Ground state of 4 particles with the Yukawa repulsion exp(−2r)/r on a sphere under gravity

4 identical classical particles lie on the sphere ρ² + z² = 1, each with the energy U = 2(1 + z) (ρ is the distance from the z axis). Each of the 6 pairs adds v = exp(−2r)/r, with r the straight-line distance. Enclose the lowest energy E₀ over all configurations.

Bounds are rounded outwards (lower ones down, upper ones up). Gaps come from the printed bounds.

The tangent in r² at r = 1.63 gives v ≥ 0.073715 − 0.018881r² (rounded outwards). All points lie in a ball of squared radius 1, so Σ_pairs r² ≤ 16, while U ≥ 0, and E₀ ≥ 0.14.

The best of 600 numerical descents (point group D4h), with its particles grouped by place on the meridian, and with distances and energies from the unrounded positions:
particles | ρ | z | azimuths φ (°) | nearest r | ΣU | Σv within
4 | 0.57 | −0.821 | 0 90 180 270 | 0.807 | 1.42912 | 1.16686
The total, verified and rounded up, gives E₀ ≤ 2.59598.

Let K(x, x′) = Σ_m K_m(s, s′) cos m(φ − φ′), s being the place on the meridian. If each K_m is a positive semidefinite form in a few functions of s, then Σ_ij K, with i = j included, is a sum of squares. Subtracting it and sharing the one-body terms among the pairs gives E₀ ≥ 6 min [v − 2K(x, x′) + W(x) + W(x′)] with W = [U − K(x, x)]/3. With functions adapted to the trial configuration above, a semidefinite program picks K at sampled positions, and the minimum is then bounded rigorously on small cells that cover all positions. Its dual, the relaxed optimum, is a pair distribution that no configuration need have. The table gives its (uncertified) particle count and mean z. Gaps are relative to 4a|v′(a)| = 2.58, with a = 0.807 the median nearest distance.
functions for m = 0, 1, … | relaxed optimum | lower bound | gap | seconds
3 1 | 4 at −0.83 | 2.425 | 6.6% | 4.0
3 2 | 4 at −0.83 | 2.425 | 6.6% | 4.2
5 3 2 | 4 at −0.82 | 2.59553 | 0.017% | 5.4

A harmonic costs nothing on a thin ring where its own sum vanishes. On the trial's largest row, the unrounded angles give Σ_ij cos m(φ − φ′) = 0 for m = 1 to 2. Most of the best kernel's gap of 0.00045 is lost in passing from sampled positions to whole cells.

In all, 2.59553 ≤ E₀ ≤ 2.59598, a gap of 0.017% against the tangent's 95%.